LiHe₂⁵⁺ as a symmetric line: a lower bound from the local energy of a Jastrow function, built term by term from a shortlist

Two electrons move around these fixed nuclei, with positions (x, y, z) in bohr:
  1: charge 3 at (0, 0, 0)
  2: charge 2 at (0, 0, 1.6)
  3: charge 2 at (0, 0, −1.6)
E is the ground-state energy. In atomic units, without the constant repulsion between the nuclei, H = −∇²/2 + V, where ∇ acts on the coordinates of both electrons, u is the distance between them, and V is 1/u plus the sum over electrons and nuclei of −(charge)/(distance). Write Δ for ∇².
A variational calculation with many Gaussians gives −12.342, a little above E (computed). The task is to prove a lower bound without a basis set.

Terms that are alike share a coefficient, and are written as sums:
  Σ is over all the nuclei
  Σ_A is over nucleus 1
  Σ_B is over nuclei 2 and 3
  Σ_K is over the pairs (1, 2) and (1, 3), 1.6 apart
  Σ_T is over the triple (1, 2, 3)
Inside a sum, a, b and d are an electron's distances from the first, second and third nucleus. So |∇a| = 1 and Δa = 2/a, and c = ∇a·∇b is the cosine of the angle between the directions to the two nuclei. Also r² = x² + y² + z². A term for one electron stands for its sum over both.
Terms for both electrons depend on u and, inside a sum, on the electrons' distances a₁ and a₂ from the nucleus, on Hylleraas's coordinates s = a₁ + a₂ and t = a₁ − a₂, and on the scalar product h of their positions measured from it. In those terms p = a₁a₂, and c is instead h/p, the cosine of the angle between the electrons. Then
  |∇s|² = 2, |∇t|² = 2, |∇u|² = 2, |∇h|² = (s² + t²)/2, ∇s·∇t = 0, ∇s·∇u = s(1 − c)/u, ∇s·∇h = sc, ∇t·∇u = t(1 + c)/u, ∇t·∇h = −tc, ∇u·∇h = −u, Δs = 2s/p, Δt = −2t/p, Δu = 4/u, Δh = 0.
They may also use v = z/√(0.3 + r²), with a subscript for the electron.

The local energy of φ = exp(−S) is
  W = Hφ/φ = V + ΔS/2 − |∇S|²/2.
For any state ψ, integration by parts gives ⟨ψ|H − W|ψ⟩ = ∫|∇ψ − ψ∇φ/φ|²/2 ≥ 0, so E ≥ inf W (Barta's inequality). Here S must be finite inside the region. It may have cusps, but no kink across a surface, which would add a delta function to W. W is concave in the coefficients of S, so optimizing them is a convex problem with one constraint for each configuration, and only a few constraints are active. Adding a multiple of f to S changes W at the rate Δf/2 − ∇S·∇f. It can raise the best bound by at most its coefficient times the sum of these rates, weighted by the active constraints' Lagrange multipliers. Limits are for ε → 0⁺. Where W diverges, the constraint is that its leading coefficient is not negative, and the rates are those of that coefficient. The rates use the printed coefficients. Multipliers and optimized values are only computed. The multipliers add up to 1, apart from those where W diverges, and negligible ones are left out. “Proved” means that W ≥ the bound was verified for all configurations by interval arithmetic on boxes, with 1/r as a coordinate far away, and with each pole bounded through its coefficient. In six dimensions that is costly, so only the last S is proved. To keep it affordable, the optimization holds the coefficient of each pole at a nucleus above 0.036, and that of 1/u above 0.15. The proved bound is rounded down, and the gaps and the final percentage come from the printed energies.

Start with S = α Σ_A(a) + β Σ_B(a), a product of orbitals on all the nuclei. W's poles at the nuclei must not be negative, so α ≥ 3 and β ≥ 2. But far away all the ∇a are parallel, so |∇S|² tends to at least 98, and the best bound is only −49. S needs each cusp only near its own nucleus.

The first new term comes from a scan of logarithms and reciprocals of sums over the nuclei, with constants sized from the charges and the variational calculation. Every candidate in turn is added, with all the coefficients roughly optimized, and one is picked by how much of the gap to the computed E it closes, with a penalty for its length. The other candidates shown are sampled afterwards, favouring those that gain, but leaving out any that beat it or nearly tie.

Round 1. About 70 candidates are tried for a term γf, including these:
  f = ln(Σ(exp(−3a))), for which, with m for the sum, ∇m = Σ((−3 exp(−3a))∇a), Δm = Σ((9 − 6/a) exp(−3a)) and Δf = Δm/m − |∇m|²/m².
  f = ln(0.7 Σ_A(exp(−3a)) + Σ_B(exp(−3a))).
  f = ln(5 Σ_A(exp(−1.5a)) + Σ_B(exp(−1.5a))).
  f = ln(Σ(exp(−1.5a))), for which, with m for the sum, ∇m = Σ((−1.5 exp(−1.5a))∇a), Δm = Σ((2.25 − 3/a) exp(−1.5a)) and Δf = Δm/m − |∇m|²/m².
  f = ln(Σ(1/(2 + a))), for which, with m for the sum, ∇m = Σ((−1/(2 + a)²)∇a), Δm = Σ(2/(2 + a)³ − 2/(a(2 + a)²)) and Δf = Δm/m − |∇m|²/m².
With all the coefficients optimized again:
  f | best γ | bound
  ln(Σ(exp(−3a))) | −0.65 | −13.9
  ln(0.7 Σ_A(exp(−3a)) + Σ_B(exp(−3a))) | −0.65 | −13.9
  ln(5 Σ_A(exp(−1.5a)) + Σ_B(exp(−1.5a))) | −2.3 | −13.2
  ln(Σ(exp(−1.5a))) | −1.7 | −13.7
  ln(Σ(1/(2 + a))) | −13 | −14.9
Keep ln(5 Σ_A(exp(−1.5a)) + Σ_B(exp(−1.5a))), so that S = α Σ_A(a) + β Σ_B(a) + γ ln(5 Σ_A(exp(−1.5a)) + Σ_B(exp(−1.5a))).
Refined further, the optimum has γ ≈ −2.39, β ≈ −0.0552 and α ≈ −0.423, and before rounding gives inf W ≈ −13.25 (computed), which leaves a gap of 0.91 to the computed E.
At the optimum, the active constraints are:
  (1) electron 1 at (−0.447, 0.001, 0.39), 0.59 from nucleus 1; electron 2 at (0.448, 0, −0.39), 0.59 from nucleus 1; u ≈ 1.2: multiplier 1
  (2) electron 1 at (ε, 0, 0), on nucleus 1; electron 2 at (−0.6, 0, 4.3), 2.8 from nucleus 2; u ≈ 4.3: εW → α − 1.45γ − 3 (to three digits), multiplier 2.2

Later terms often gain nothing until others are there, so a larger search, which is not shown, first makes a shortlist. From about 230 simple terms, sized in the same way, it adds many to S, picking each to reduce the mean square of W's shortfall below a goal near the computed E. It then drops the least useful of them until nine are left, and repeats the adding and dropping twice more.
The later rounds go back to the S of round 1, and only decide in what order to add these terms, and when to stop. Each optimizes roughly with every unused one, then fully with the three that look best, and keeps the best of those. Their pairs are tried too, and the best pair is kept instead if it does clearly better and none of the three gains much alone. Only then are the pairs shown, without near-ties. A few other terms are drawn at random for comparison. They are never kept, and are left out if they nearly tie with the best of the three, or beat it.

Round 2. The shortlist has nine candidates for a term δf, and these look best:
  f = Σ_B(u²/(0.5 + s + u)²), Δf = Σ_B(12/(0.5 + s + u)² − 8s(1 − c)/(0.5 + s + u)³ − 24u/(0.5 + s + u)³ − 4su²/(p(0.5 + s + u)³) + 12su(1 − c)/(0.5 + s + u)⁴ + 24u²/(0.5 + s + u)⁴).
  f = u/(1 + u), Δf = 4/(u(1 + u)) − 8/(1 + u)² + 4u/(1 + u)³.
  f = Σ_T(abd/(a + b + d)³).
Others, for comparison:
  f = Σ_A(t²/(1 + s)), Δf = Σ_A(4/(1 + s) − 4t²/(p(1 + s)) − 2st²/(p(1 + s)²) + 4t²/(1 + s)³).
  f = Σ(1/(1 + s)), Δf = Σ(4/(1 + s)³ − 2s/(p(1 + s)²)).
With all the coefficients optimized again:
  f | rates at (1), (2) | weighted sum | best δ | bound
  Σ_B(u²/(0.5 + s + u)²) | −0.52, 0 | −0.52 | −0.60 | −12.97
  u/(1 + u) | −1.0, 0 | −1 | −0.41 | −12.90
  Σ_T(abd/(a + b + d)³) | −0.099, 0.078 | 0.073 | 2.4 | −13.13
  Σ_A(t²/(1 + s)) | 0.91, −2.3 | −4.2 | no gain (meaning under about 1% of what is left to gain)
  Σ(1/(1 + s)) | 0.72, −0.035 | 0.64 | no gain
Keep u/(1 + u), so that S = α Σ_A(a) + β Σ_B(a) + γ ln(5 Σ_A(exp(−1.5a)) + Σ_B(exp(−1.5a))) + δu/(1 + u).
Refined further, the optimum has δ ≈ −0.411, γ ≈ −2.36, β ≈ −0.0687 and α ≈ −0.378, and before rounding gives inf W ≈ −12.9 (computed), which leaves a gap of 0.56.
At the optimum, the active constraints are:
  (1) electron 1 at (0.134, 0, 0.102), 0.17 from nucleus 1; electron 2 at (0.865, 0, 0.621), 1.1 from nucleus 1; u ≈ 0.90: multiplier 0.64
  (2) electron 1 at (−0.36, 0, 0.54), 0.65 from nucleus 1; electron 2 at (0.36, 0, −0.54), 0.65 from nucleus 1; u ≈ 1.3: multiplier 0.36

Round 3. The shortlist has eight candidates for a term ηf, and these look best:
  f = Σ_A(t²/(0.5 + s + u)), Δf = Σ_A(4/(0.5 + s + u) − 4t²/(p(0.5 + s + u)) − 4t²(2 + c)/(u(0.5 + s + u)²) − 2st²/(p(0.5 + s + u)²) + 4st²(1 − c)/(u(0.5 + s + u)³) + 8t²/(0.5 + s + u)³).
  f = Σ(t²/(1 + u)²), Δf = Σ(4/(1 + u)² − 4t²/(p(1 + u)²) − 8t²(2 + c)/(u(1 + u)³) + 12t²/(1 + u)⁴).
  f = Σ_T(abd/(a + b + d)³).
Others, for comparison:
  f = Σ(u²/(1 + s + u)²), Δf = Σ(12/(1 + s + u)² − 8s(1 − c)/(1 + s + u)³ − 24u/(1 + s + u)³ − 4su²/(p(1 + s + u)³) + 12su(1 − c)/(1 + s + u)⁴ + 24u²/(1 + s + u)⁴).
  f = Σ_B(ln(2 + s)), Δf = Σ_B(2s/(p(2 + s)) − 2/(2 + s)²).
  f = Σ_A(t²/(2 + s + u)), Δf = Σ_A(4/(2 + s + u) − 4t²/(p(2 + s + u)) − 4t²(2 + c)/(u(2 + s + u)²) − 2st²/(p(2 + s + u)²) + 4st²(1 − c)/(u(2 + s + u)³) + 8t²/(2 + s + u)³).
  f = z²/√(0.2 + r²), Δf = −7z²/((0.2 + r²)√(0.2 + r²)) + 3r²z²/((0.2 + r²)²√(0.2 + r²)) + 2/√(0.2 + r²).
With all the coefficients optimized again:
  f | rates at (1), (2) | weighted sum | best η | bound
  Σ_A(t²/(0.5 + s + u)) | −3.1, 0.65 | −1.8 | −0.024 | −12.87
  Σ(t²/(1 + u)²) | −2.5, −1.4 | −2.1 | −0.091 | −12.82
  Σ_T(abd/(a + b + d)³) | 0.077, −0.070 | 0.024 | 3.1 | −12.85
  Σ(u²/(1 + s + u)²) | 0.70, −0.80 | 0.16 | no gain
  Σ_B(ln(2 + s)) | −0.056, 0.12 | 0.0074 | no gain
  Σ_A(t²/(2 + s + u)) | −1.8, 0.44 | −0.99 | −0.037 | −12.87
  z²/√(0.2 + r²) | 0.71, −4.0 | −0.99 | −0.055 | −12.86
Keep Σ(t²/(1 + u)²), so that S = α Σ_A(a) + β Σ_B(a) + γ ln(5 Σ_A(exp(−1.5a)) + Σ_B(exp(−1.5a))) + δu/(1 + u) + η Σ(t²/(1 + u)²).
Refined further, the optimum has η ≈ −0.0916, δ ≈ −0.425, γ ≈ −2.4, β ≈ −0.115 and α ≈ −0.445, and before rounding gives inf W ≈ −12.82 (computed), which leaves a gap of 0.48.
At the optimum, the active constraints are:
  (1) electron 1 at (0.52, 0, −0.42), 0.67 from nucleus 1; electron 2 at (−0.52, 0, 0.43), 0.67 from nucleus 1; u ≈ 1.3: multiplier 0.67
  (2) electron 1 at (−0.01, 0, 0.24), 0.24 from nucleus 1; electron 2 at (0.59, 0, 0.73), 0.94 from nucleus 1; u ≈ 0.77: multiplier 0.33
  (3) electron 1 at (ε, 0, 0), on nucleus 1; electron 2 at (1/ε, 0, 0.1/ε), far away: εW → α − 1.45γ − 3 (to three digits), multiplier 1.6
  (4) electron 1 at (1/ε, 0, 0.1/ε), far away; electron 2 at (1/ε + 0.1ε, −0.2ε, 0.1/ε + ε), far away; u → 0: εW → 1.95δ + 0.976 (to three digits), multiplier 0.24

Round 4. The shortlist has seven candidates for a term ζf, and these look best:
  f = Σ_K(1/(0.05 + ab)), Δf = Σ_K(−2a/(b(0.05 + ab)²) − 2b/(a(0.05 + ab)²) − 2c/(0.05 + ab)² + 2a²/(0.05 + ab)³ + 2b²/(0.05 + ab)³ + 4abc/(0.05 + ab)³).
  f = Σ_B(u²/(0.5 + s + u)²).
  f = Σ_T(abd/(a + b + d)³).
Others, for comparison:
  f = Σ(h²/(1 + s)⁴), Δf = Σ((s² + t²)/(1 + s)⁴ − 8h²s/(p(1 + s)⁵) − 16hsc/(1 + s)⁵ + 40h²/(1 + s)⁶).
  f = (v₁ − v₂)².
  f = Σ_B(u³/(1 + s)³), Δf = Σ_B(24u/(1 + s)³ − 18su(1 − c)/(1 + s)⁴ − 6su³/(p(1 + s)⁴) + 24u³/(1 + s)⁵).
With all the coefficients optimized again:
  f | rates at (1), (2), (3), (4) | weighted sum | best ζ | bound
  Σ_K(1/(0.05 + ab)) | 14, 43, −1300, 0 | −2100 | −0.000040 | −12.78
  Σ_B(u²/(0.5 + s + u)²) | −0.52, 0.28, 0, 0 | −0.26 | −0.072 | −12.81
  Σ_T(abd/(a + b + d)³) | −0.085, −0.018, 0.078, 0 | 0.062 | 1.9 | −12.77
  Σ(h²/(1 + s)⁴) | −0.0036, −0.038, 0, 0 | −0.015 | no gain
  (v₁ − v₂)² | −4.7, 5.5, 0, 0 | −1.3 | no gain
  Σ_B(u³/(1 + s)³) | −0.30, 0.22, 0, 0 | −0.13 | −0.069 | −12.82
Keep Σ_T(abd/(a + b + d)³), so that S = α Σ_A(a) + β Σ_B(a) + γ ln(5 Σ_A(exp(−1.5a)) + Σ_B(exp(−1.5a))) + δu/(1 + u) + η Σ(t²/(1 + u)²) + ζ Σ_T(abd/(a + b + d)³).
Refined further, the optimum has ζ ≈ 1.82, η ≈ −0.0944, δ ≈ −0.425, γ ≈ −1.95, β ≈ −0.00891 and α ≈ 0.0691, and before rounding gives inf W ≈ −12.77 (computed), which leaves a gap of 0.43.
At the optimum, the active constraints are:
  (1) electron 1 at (0.007, 0, 0.203), 0.20 from nucleus 1; electron 2 at (0.702, 0, 0.722), 1.0 from nucleus 1; u ≈ 0.87: multiplier 0.7
  (2) electron 1 at (−0.57, 0, 0), 0.57 from nucleus 1; electron 2 at (0.57, 0, 0), 0.57 from nucleus 1; u ≈ 1.1: multiplier 0.25
  (3) electron 1 at (0.14, 0, 0.19), 0.24 from nucleus 1; electron 2 at (−0.42, 0, 1.69), 0.43 from nucleus 2; u ≈ 1.6: multiplier 0.05
  (4) electron 1 at (ε, 0, 0), on nucleus 1; electron 2 at (1/ε, 0, 0.1/ε), far away: εW → α − 1.45γ + 0.0781ζ − 3 (to three digits), multiplier 0.19
  (5) electron 1 at (1/ε, 0, 0.1/ε), far away; electron 2 at (1/ε + 0.1ε, −0.2ε, 0.1/ε + ε), far away; u → 0: εW → 1.95δ + 0.976 (to three digits), multiplier 0.055

Round 5. The shortlist has six candidates for a term κf, and these look best:
  f = Σ_B(t²/(0.5 + u)²), Δf = Σ_B(4/(0.5 + u)² − 4t²/(p(0.5 + u)²) − 8t²(2 + c)/(u(0.5 + u)³) + 12t²/(0.5 + u)⁴).
  f = (v₁ − v₂)²/(0.5 + u).
  f = Σ_A(t²/(0.5 + s + u)).
Others, for comparison:
  f = (v₁ − v₂)²/(1 + u).
  f = ln(0.5 Σ_A(exp(−2.5a)) + Σ_B(exp(−2.5a))).
With all the coefficients optimized again:
  f | rates at (1), (2), (3), (4), (5) | weighted sum | best κ | bound
  Σ_B(t²/(0.5 + u)²) | 2.2, 1.5, 1.6, 0, 0 | 2.0 | 0.038 | −12.711
  (v₁ − v₂)²/(0.5 + u) | 4.2, 2.0, 3.7, 0, 0 | 3.6 | 0.019 | −12.712
  Σ_A(t²/(0.5 + s + u)) | −1.7, 0.72, −1.6, −1.2, 0 | −1.3 | −0.085 | −12.720
  (v₁ − v₂)²/(1 + u) | 3.1, 1.5, 3.1, 0, 0 | 2.7 | 0.025 | −12.716
  ln(0.5 Σ_A(exp(−2.5a)) + Σ_B(exp(−2.5a))) | −1.7, 6.1, −2.2, −2.3, 0 | −0.21 | no gain
Keep Σ_B(t²/(0.5 + u)²), so that S = α Σ_A(a) + β Σ_B(a) + γ ln(5 Σ_A(exp(−1.5a)) + Σ_B(exp(−1.5a))) + δu/(1 + u) + η Σ(t²/(1 + u)²) + ζ Σ_T(abd/(a + b + d)³) + κ Σ_B(t²/(0.5 + u)²).
Refined further, the optimum has κ ≈ 0.0383, ζ ≈ 2.12, η ≈ −0.109, δ ≈ −0.425, γ ≈ −1.95, β ≈ −0.014 and α ≈ 0.054, and before rounding gives inf W ≈ −12.71 (computed), which leaves a gap of 0.37.
At the optimum, the active constraints are:
  (1) electron 1 at (−0.55, 0, 0), 0.55 from nucleus 1; electron 2 at (0.55, 0, 0), 0.55 from nucleus 1; u ≈ 1.1: multiplier 0.63
  (2) electron 1 at (0, 0, 0.18), 0.18 from nucleus 1; electron 2 at (0.01, 0, 0.71), 0.71 from nucleus 1; u ≈ 0.53: multiplier 0.23
  (3) electron 1 at (0.13, 0, 0.19), 0.23 from nucleus 1; electron 2 at (−0.38, 0, 1.65), 0.38 from nucleus 2; u ≈ 1.5: multiplier 0.09
  (4) electron 1 at (0.07, 0, 0.17), 0.18 from nucleus 1; electron 2 at (0.3, 0, 0.73), 0.79 from nucleus 1; u ≈ 0.61: multiplier 0.05
  (5) electron 1 at (ε, 0, 0), on nucleus 1; electron 2 at (1/ε, 0, 0.1/ε), far away: εW → α − 1.45γ + 0.0781ζ − 3 (to three digits), multiplier 0.68
  (6) electron 1 at (1/ε, 0, 0.1/ε), far away; electron 2 at (1/ε + 0.1ε, −0.2ε, 0.1/ε + ε), far away; u → 0: εW → 1.95δ + 0.976 (to three digits), multiplier 0.12

Round 6. The shortlist has five candidates for a term νf, and these look best:
  f = Σ_K(1/(0.05 + ab)).
  f = Σ_B(u²/(0.5 + s + u)²).
  f = (v₁ − v₂)²/(0.5 + u).
Others, for comparison:
  f = Σ(u²/(0.5 + s)³), Δf = Σ(12/(0.5 + s)³ − 12s(1 − c)/(0.5 + s)⁴ − 6su²/(p(0.5 + s)⁴) + 24u²/(0.5 + s)⁵).
  f = ln(0.7 Σ_A(exp(−4a)) + Σ_B(exp(−4a))).
  f = ln(5 Σ_A(exp(−4a)) + Σ_B(exp(−4a))).
With all the coefficients optimized again:
  f | rates at (1), (2), (3), (4), (5), (6) | weighted sum | best ν | bound
  Σ_K(1/(0.05 + ab)) | 22, 62, 53, 62, −1300, 0 | −850 | −0.00011 | −12.685
  Σ_B(u²/(0.5 + s + u)²) | −0.46, 0.63, −0.048, 0.57, 0, 0 | −0.12 | −0.37 | −12.694
  (v₁ − v₂)²/(0.5 + u) | 2.1, 4.6, 3.9, 4.8, 0, 0 | 3.0 | 0.0076 | −12.698
  Σ(u²/(0.5 + s)³) | −1.3, 3.3, 0.19, 2.9, 0, 0 | 0.10 | no gain
  ln(0.7 Σ_A(exp(−4a)) + Σ_B(exp(−4a))) | 8.3, −5.3, −6.8, −4.7, −4.0, 0 | 0.44 | no gain
  ln(5 Σ_A(exp(−4a)) + Σ_B(exp(−4a))) | 7.86, −5.99, −6.64, −4.74, −4.00, 0 | 0.020 | no gain
Some pairs, as νf + τg:
  f | g | best ν, τ | bound
  Σ_K(1/(0.05 + ab)) | (v₁ − v₂)²/(0.5 + u) | −0.00018, 0.014 | −12.66
  Σ_K(1/(0.05 + ab)) | Σ_B(u²/(0.5 + s + u)²) | −0.00022, −0.44 | −12.65
  Σ_B(u²/(0.5 + s + u)²) | (v₁ − v₂)²/(0.5 + u) | −0.37, 0.031 | −12.62
Keep Σ_B(u²/(0.5 + s + u)²) and (v₁ − v₂)²/(0.5 + u), so that S = α Σ_A(a) + β Σ_B(a) + γ ln(5 Σ_A(exp(−1.5a)) + Σ_B(exp(−1.5a))) + δu/(1 + u) + η Σ(t²/(1 + u)²) + ζ Σ_T(abd/(a + b + d)³) + κ Σ_B(t²/(0.5 + u)²) + ν Σ_B(u²/(0.5 + s + u)²) + τ(v₁ − v₂)²/(0.5 + u).
Refined further, the optimum has τ ≈ 0.0317, ν ≈ −0.371, κ ≈ 0.0545, ζ ≈ 2.05, η ≈ −0.198, δ ≈ −0.425, γ ≈ −1.96, β ≈ 0.0182 and α ≈ 0.0321, and before rounding gives inf W ≈ −12.619 (computed), which leaves a gap of 0.28.
At the optimum, the active constraints with the largest multipliers, apart from those where W diverges, are:
  (1) electron 1 at (0.06, 0, 0.27), 0.28 from nucleus 1; electron 2 at (0.76, 0, 0.52), 0.92 from nucleus 1; u ≈ 0.74: multiplier 0.37
  (2) electron 1 at (−0.52, 0, 0.16), 0.54 from nucleus 1; electron 2 at (0.52, 0, −0.16), 0.54 from nucleus 1; u ≈ 1.1: multiplier 0.28
  (3) electron 1 at (0.12, 0.24, −0.16), 0.31 from nucleus 1; electron 2 at (−0.52, 0, 1.79), 0.55 from nucleus 2; u ≈ 2.1: multiplier 0.15
  (4) electron 1 at (0, 0, 0.22), 0.22 from nucleus 1; electron 2 at (0, 0, 0.57), 0.57 from nucleus 1; u ≈ 0.35: multiplier 0.11

Round 7. The shortlist has three candidates for a term ξf:
  f = Σ_K(1/(0.05 + ab)).
  f = Σ(1/(0.5 + s)), Δf = Σ(4/(0.5 + s)³ − 2s/(p(0.5 + s)²)).
  f = Σ_A(t²/(0.5 + s + u)).
Another, for comparison:
  f = Σ_A(1/(0.2 + a²)), Δf = Σ_A(8a²/(0.2 + a²)³ − 6/(0.2 + a²)²).
With all the coefficients optimized again:
  f | best ξ | bound
  Σ_K(1/(0.05 + ab)) | −0.00024 | −12.570
  Σ(1/(0.5 + s)) | no gain
  Σ_A(t²/(0.5 + s + u)) | no gain
  Σ_A(1/(0.2 + a²)) | 0.0033 | −12.609
Keep Σ_K(1/(0.05 + ab)), so that S = α Σ_A(a) + β Σ_B(a) + γ ln(5 Σ_A(exp(−1.5a)) + Σ_B(exp(−1.5a))) + δu/(1 + u) + η Σ(t²/(1 + u)²) + ζ Σ_T(abd/(a + b + d)³) + κ Σ_B(t²/(0.5 + u)²) + ν Σ_B(u²/(0.5 + s + u)²) + τ(v₁ − v₂)²/(0.5 + u) + ξ Σ_K(1/(0.05 + ab)).
Refined further, the optimum has ξ ≈ −0.00024, τ ≈ 0.0341, ν ≈ −0.398, κ ≈ 0.0682, ζ ≈ 0.279, η ≈ −0.227, δ ≈ −0.407, γ ≈ −1.99, β ≈ 0.00857 and α ≈ 0.0455, and before rounding gives inf W ≈ −12.57 (computed), which leaves a gap of 0.23.
At the optimum, the active constraints are:
  (1) electron 1 at (−0.07, 0.11, 0.28), 0.31 from nucleus 1; electron 2 at (0.84, 0, 0.55), 1.0 from nucleus 1; u ≈ 0.96: multiplier 0.65
  (2) electron 1 at (0, 0, 0.15), 0.15 from nucleus 1; electron 2 at (0, 0, 0.49), 0.49 from nucleus 1; u ≈ 0.34: multiplier 0.12
  (3) electron 1 at (0.18, 0, −0.2), 0.27 from nucleus 1; electron 2 at (−0.54, 0, 1.79), 0.57 from nucleus 2; u ≈ 2.1: multiplier 0.12
  (4) electron 1 at (0.18, 0, 0.29), 0.34 from nucleus 1; electron 2 at (0.18, 0, −0.29), 0.34 from nucleus 1; u ≈ 0.58: multiplier 0.08
  (5) electron 1 at (−0.044, 0.008, 0), 0.045 from nucleus 1; electron 2 at (1/ε, 0, 0.01/ε), far away: multiplier 0.03

Round 8. The shortlist has two candidates for a term θf:
  f = Σ(1/(0.5 + s)).
  f = Σ_A(t²/(0.5 + s + u)).
Another, for comparison:
  f = Σ_K(b/(1 + a)), Δf = Σ_K(2/(b(1 + a)) − 2b/(a(1 + a)²) − 2c/(1 + a)² + 2b/(1 + a)³).
The rates are left out, because not all their weighted sums are reliable.
With all the coefficients optimized again:
  f | best θ | bound
  Σ(1/(0.5 + s)) | 0.016 | −12.565
  Σ_A(t²/(0.5 + s + u)) | −0.11 | −12.533
  Σ_K(b/(1 + a)) | 0.067 | −12.565
Keep Σ_A(t²/(0.5 + s + u)), so that S = α Σ_A(a) + β Σ_B(a) + γ ln(5 Σ_A(exp(−1.5a)) + Σ_B(exp(−1.5a))) + δu/(1 + u) + η Σ(t²/(1 + u)²) + ζ Σ_T(abd/(a + b + d)³) + κ Σ_B(t²/(0.5 + u)²) + ν Σ_B(u²/(0.5 + s + u)²) + τ(v₁ − v₂)²/(0.5 + u) + ξ Σ_K(1/(0.05 + ab)) + θ Σ_A(t²/(0.5 + s + u)).
Refined further, the optimum has θ ≈ −0.11, ξ ≈ −0.000304, τ ≈ 0.0252, ν ≈ −0.423, κ ≈ 0.0399, ζ ≈ −0.329, η ≈ −0.154, δ ≈ −0.38, γ ≈ −1.96, β ≈ 0.0134 and α ≈ 0.0828, and before rounding gives inf W ≈ −12.533 (computed), which leaves a gap of 0.19.

Round 9. The shortlist has one candidate for a term ωf:
  f = Σ(1/(0.5 + s)).
Others, for comparison:
  f = ln(5 Σ_A(exp(−4a)) + Σ_B(exp(−4a))).
  f = ln(2 Σ_A(exp(−4a)) + Σ_B(exp(−4a))).
With all the coefficients optimized again:
  f | best ω | bound
  Σ(1/(0.5 + s)) | −0.14 | −12.473
  ln(5 Σ_A(exp(−4a)) + Σ_B(exp(−4a))) | no gain
  ln(2 Σ_A(exp(−4a)) + Σ_B(exp(−4a))) | no gain
Keep Σ(1/(0.5 + s)), so that S = α Σ_A(a) + β Σ_B(a) + γ ln(5 Σ_A(exp(−1.5a)) + Σ_B(exp(−1.5a))) + δu/(1 + u) + η Σ(t²/(1 + u)²) + ζ Σ_T(abd/(a + b + d)³) + κ Σ_B(t²/(0.5 + u)²) + ν Σ_B(u²/(0.5 + s + u)²) + τ(v₁ − v₂)²/(0.5 + u) + ξ Σ_K(1/(0.05 + ab)) + θ Σ_A(t²/(0.5 + s + u)) + ω Σ(1/(0.5 + s)).
Refined further, the optimum has ω ≈ −0.143, θ ≈ −0.242, ξ ≈ −0.0000666, τ ≈ 0.0281, ν ≈ −0.491, κ ≈ 0.0181, ζ ≈ −3.72, η ≈ −0.138, δ ≈ −0.391, γ ≈ −2.1, β ≈ 0.00745 and α ≈ −0.106, and before rounding gives inf W ≈ −12.473 (computed), which leaves a gap of 0.13.

With the coefficients rounded one at a time, optimizing the rest again, and with room left for the interval arithmetic,
  S = −0.1 Σ_A(a) + 0.008 Σ_B(a) − 2.1 ln(5 Σ_A(exp(−1.5a)) + Σ_B(exp(−1.5a))) − 0.39u/(1 + u) − 0.14 Σ(t²/(1 + u)²) − 3.7 Σ_T(abd/(a + b + d)³) + 0.016 Σ_B(t²/(0.5 + u)²) − 0.5 Σ_B(u²/(0.5 + s + u)²) + 0.03(v₁ − v₂)²/(0.5 + u) − 0.00007 Σ_K(1/(0.05 + ab)) − 0.24 Σ_A(t²/(0.5 + s + u)) − 0.14 Σ(1/(0.5 + s))
is proved to give E ≥ −12.49. Without the electrons' repulsion the energy would be −14.026 (computed), so the bound recovers about 91% of what the repulsion adds.